Six protons and seven neutrons in the 0g9/2 shell with a delta force: bounds on the lowest T = 1/2 level

Six protons and seven neutrons occupy one j = 9/2 orbit, a finite basis of 20 states, as in the simplest model of ⁹³Pd on a ⁸⁰Zr core. In MeV,
H = −2 n₀ − 0.52 n₁ − 0.48 n₂ − 0.22 n₃ − 0.25 n₄ − 0.18 n₅ − 0.15 n₆ − 0.2 n₇ − 0.08 n₈ − 0.36 n₉,
where n_J counts the pairs of angular momentum J = 0, …, 9 (isospin 1 for even J, 0 for odd). The pair energies are those of an attractive contact force whose spin-triplet strength is 0.5 times its singlet strength, scaled and rounded. Bound E, the lowest of the 805 levels with isospin T = 1/2 and any total spin I.

After allowing for any numerical error, bounds are rounded outwards (lower ones down, upper ones up), and the certificate's collected terms down. Gaps and percentages come from the printed numbers.

⟨H⟩ depends only on the mean n_J ≥ 0, so minimizing it under any conditions that every state obeys bounds E from below. There are 13·12/2 = 78 pairs, so E ≥ 78·(−2) = −156. Written as a sum over pairs, T² fixes Y = n₀ + n₂ + n₄ + n₆ + n₈ at T(T + 1)/2 + 3·13·11/8 = 54. These sum rules give −120.48, at n₀ = 54 and n₁ = 24.

The square of the rank-k multipole operator (k = 1, …, 9) can't be negative. Recoupled into pairs, it is G_k = 13 + 2 Σ R_k(J) n_J ≥ 0, with R_k(J) = −10(−1)^J{9/2 9/2 J; 9/2 9/2 k} (a 6j symbol). The isovector one (k ≥ 1) is G′_k = 39 + 2 (Σ_(J even) − 3 Σ_(J odd)) R_k(J) n_J ≥ 0. The seven holes form pairs too. In a channel of w = 2J + 1 (singlet) or 3(2J + 1) (triplet) states, reordering the operators counts h_J = n_J + w(1 − 2·13/20) ≥ 0 of them, so n₀ ≥ 9/10, n₁ ≥ 9/10, n₂ ≥ 9/2, n₃ ≥ 21/10, n₄ ≥ 81/10, n₅ ≥ 33/10, n₆ ≥ 117/10, n₇ ≥ 9/2, n₈ ≥ 153/10 and n₉ ≥ 57/10. The SO(5) quasi-spin Casimir gives n₀ = [(13 − v)(13 − v)/4 + t(t + 1) − 3/4]/10 at seniority v and reduced isospin t. State counting allows (v, t) = (1, 1/2), (3, 3/2), (3, 1/2), (5, 3/2), (5, 1/2) and (7, 1/2), with n₀ = 18/5, 14/5, 5/2, 19/10, 8/5 and 9/10, so n₀ ≤ 18/5.

Of these 29 inequalities the minimum violates 17. Each step imposes the violated one that raises the bound most. Only the closest runners-up are named, and bounds come from the unrounded minima.
1. Imposing n₀ ≤ 18/5 gives E ≥ −43.88, at n₀ = 18/5, n₁ = 24 and n₂ = 252/5. In its place, G′₉ (which was −187) would give −52.14, G₃ (which was −131) would give −66.63 and G₉ (which was −56) would give −68.39.
2. G₁ = 13 − (198 n₀ + 190 n₁ + 174 n₂ + 150 n₃ + 118 n₄ + 78 n₅ + 30 n₆ − 26 n₇ − 90 n₈ − 162 n₉)/99 is −129 there. Imposing G₁ ≥ 0 gives E ≥ −33.51, at n₀ = 18/5, n₂ ≈ 34.08, n₈ ≈ 16.32 and n₉ = 24. In its place, G′₉ (which was −141) would give −33.68, G₃ (which was −66) would give −37.71 and n₈ ≥ 153/10 would give −37.76.
3. G₉ = 13 − (92378 n₀ − 75582 n₁ + 50388 n₂ − 27132 n₃ + 11628 n₄ − 3876 n₅ + 969 n₆ − 171 n₇ + 19 n₈ − n₉)/46189 is −31.4 there. Imposing G₉ ≥ 0 gives E ≥ −29.72, at n₀ = 18/5, n₁ ≈ 10.16, n₂ ≈ 20.54, n₈ ≈ 29.86 and n₉ ≈ 13.84. In its place, G′₁ (which was −131) would give −30.07.
4. G′₉ = 39 − (92378 n₀ + 226746 n₁ + 50388 n₂ + 81396 n₃ + 11628 n₄ + 11628 n₅ + 969 n₆ + 513 n₇ + 19 n₈ + 3 n₉)/46189 is −40.5 there. Imposing G′₉ ≥ 0 gives E ≥ −27.53, at n₀ = 18/5, n₁ ≈ 3.97, n₂ ≈ 10.36, n₄ ≈ 0.684, n₆ ≈ 39.36 and n₉ ≈ 20.03. In its place, G′₂ (which was −37) would give −27.92.
5. G′₁ = 39 − (198 n₀ − 570 n₁ + 174 n₂ − 450 n₃ + 118 n₄ − 234 n₅ + 30 n₆ + 78 n₇ − 90 n₈ + 486 n₉)/99 is −74.6 there. Imposing G′₁ ≥ 0 gives E ≥ −24.96, at n₀ = 18/5, n₁ ≈ 3.55, n₂ ≈ 10.80, n₅ ≈ 8.32, n₆ ≈ 24.18, n₈ ≈ 15.42 and n₉ ≈ 12.14. In its place, G′₂ (which was −65) would give −25.98.
6. G₅ = 13 − (858 n₀ + 338 n₁ − 247 n₂ − 387 n₃ − 17 n₄ + 339 n₅ + 104 n₆ − 376 n₇ + 204 n₈ − 36 n₉)/429 is −9.5 there. Imposing G₅ ≥ 0 gives E ≥ −24.75, at n₀ = 18/5, n₁ ≈ 1.90, n₂ ≈ 10.80, n₃ ≈ 5.22, n₅ ≈ 3.95, n₆ ≈ 24.18, n₈ ≈ 15.42 and n₉ ≈ 12.93. In its place, n₇ ≥ 9/2 would give −24.76.
7. Imposing n₇ ≥ 9/2 gives E ≥ −24.67, at n₀ = 18/5, n₁ ≈ 3.04, n₂ ≈ 10.80, n₃ ≈ 2.01, n₅ ≈ 3.89, n₆ ≈ 24.18, n₇ = 9/2, n₈ ≈ 15.42 and n₉ ≈ 10.55. In its place, G′₂ (which was −25) would give −24.68.
8. G₃ = 13 − (6006 n₀ + 4550 n₁ + 2093 n₂ − 555 n₃ − 2429 n₄ − 2709 n₅ − 1120 n₆ + 1568 n₇ + 2940 n₈ − 1764 n₉)/3003 is −4.68 there. Imposing G₃ ≥ 0 gives E ≥ −24.32, at n₀ = 18/5, n₁ ≈ 3.38, n₂ ≈ 8.58, n₃ ≈ 2.55, n₅ ≈ 2.69, n₆ ≈ 29.08, n₇ = 9/2, n₈ ≈ 12.75 and n₉ ≈ 10.88. In its place, n₄ ≥ 81/10 would give −24.66.
9. Imposing n₅ ≥ 33/10 gives E ≥ −24.25, at n₀ = 18/5, n₁ ≈ 2.99, n₂ ≈ 8.96, n₃ ≈ 2.53, n₅ = 33/10, n₆ ≈ 28.23, n₇ = 9/2, n₈ ≈ 13.21 and n₉ ≈ 10.68. In its place, G′₂ (which was −16) would give −24.28.
10. G′₂ = 39 + (66 n₀ − 174 n₁ + 43 n₂ − 69 n₃ + n₄ + 57 n₅ − 32 n₆ + 96 n₇ − 12 n₈ − 108 n₉)/33 is −11.5 there. Imposing G′₂ ≥ 0 gives E ≥ −24.22, at n₀ = 18/5, n₁ ≈ 2.99, n₂ ≈ 6.09, n₃ ≈ 2.53, n₄ ≈ 13.94, n₅ = 33/10, n₆ ≈ 10.40, n₇ = 9/2, n₈ ≈ 19.98 and n₉ ≈ 10.68. In its place, n₄ ≥ 81/10 would give −24.23.
11. Imposing n₆ ≥ 117/10 gives E ≥ −24.21, at n₀ = 18/5, n₁ ≈ 2.91, n₂ ≈ 6.39, n₃ ≈ 2.53, n₄ ≈ 12.80, n₅ ≈ 3.42, n₆ = 117/10, n₇ = 9/2, n₈ ≈ 19.51 and n₉ ≈ 10.65.
Now all 29 hold, and G₉, G′₉ and n₅ ≥ 33/10 are no longer tight. For a certificate, subtract the conditions with rounded multipliers, collect terms, and give all 78 pairs the lowest coefficient:
H ≥ H − 1.228 (18/5 − n₀) − 0.1319 G₁ − 0.05763 G′₁ − 0.04377 G₅ − 0.08882 h₇ − 0.1113 G₃ − 0.01677 G′₂ − 0.009183 h₆ − 0.1907 (Y − 54)
≥ −0.2481 − 0.3071 n₀ − 0.3072 n₁ − 0.3071 n₂ − 0.3071 n₃ − 0.3071 n₄ − 0.3071 n₅ − 0.3071 n₆ − 0.3071 n₇ − 0.3072 n₈ − 0.3071 n₉
≥ −0.2481 − 78·0.3072 ≥ −24.21.
Leaving out one group at a time, the linear program falls to −25.89 without the odd-rank G_k, to −24.80 without seniority, to −24.70 without the G′_k and to −24.41 without the hole pairs, and can spare the even-rank G_k.

Trial states in this sector bound E from above. The one of seniority 1, with n_J ≈ 3.60, 1.31, 5.73, 3.05, 10.31, 4.80, 14.89, 6.55, 19.47, 8.29, gives E ≤ −22.82. The best T = 1/2 vector in 1,519 determinants (0.2 s), with n_J ≈ 3.54, 1.48, 5.95, 2.99, 10.39, 4.58, 14.79, 6.27, 19.32, 8.67, gives E ≤ −22.92. The best vector's excess of 1.29 MeV over −24.21 comes from the certificate's terms (multiplier times value in the unrounded state), led by 0.05763·7.64 for G′₁ (34%), 0.01677·16.5 for G′₂ (21%), 0.08882·1.77 for h₇ (12%), 0.1319·1.00 for G₁ (10%) and 0.1113·1.04 for G₃ (9%). The other 14% is rounding and smaller terms.

For O of the form a†a†a† (T1) or a†a†a (T2), the three-body terms of O†O + OO† ≥ 0 cancel, which leaves 49 matrix conditions on the n_J, of size ≤ 10. Step 11 violates 19, above all T2 at rank 5/2 and isospin 1/2. That one implies −42 n₀ − 86 n₁ + 65 n₂ + 2 n₃ + 5 n₄ + 42 n₅ − 12 n₆ + 93 n₇ − 17 n₈ − 33 n₉ ≥ 0, where step 11 has −178, and this cut alone gives −24.08. With all 49, a minimum (uncertified) has n_J ≈ 3.60, 1.98, 6.67, 2.88, 10.79, 4.11, 13.81, 5.49, 19.13, 9.53.
conditions | E ≥ | gap | time
sum rules | −120.48 | 2187% | <1 ms
linear program | −24.21 | 29% | 3 ms
+ T1 | −24.21 | 29% | 40 ms
+ T2 | −23.64 | 16% | 0.1 s
Gaps to the upper bound are shares of the 4.46 MeV of binding below −18.46, the mean energy of all T = 1/2 states. So −23.64 ≤ E ≤ −22.92 MeV, with the lower bound from the T2 row, whose own certificate isn't printed.

With six protons, other numbers of neutrons and the least isospin that each allows, the two lower bounds and the upper one are:
neutrons | levels | linear program | + T1, T2 | E ≤
5 | 1,548 | −19.48 | −18.75 | −18.01
6 | 782 | −22.59 | −21.62 | −21.60
7 | 805 | −24.21 | −23.64 | −22.92
8 | 432 | −27.01 | −26.31 | −26.26
9 | 126 | −28.34 | −28.19 | −27.56
The second difference E(6) + E(8) − 2E(7) is therefore between −2.09 and −0.58 MeV. So E(7) lies above the mean of its neighbours.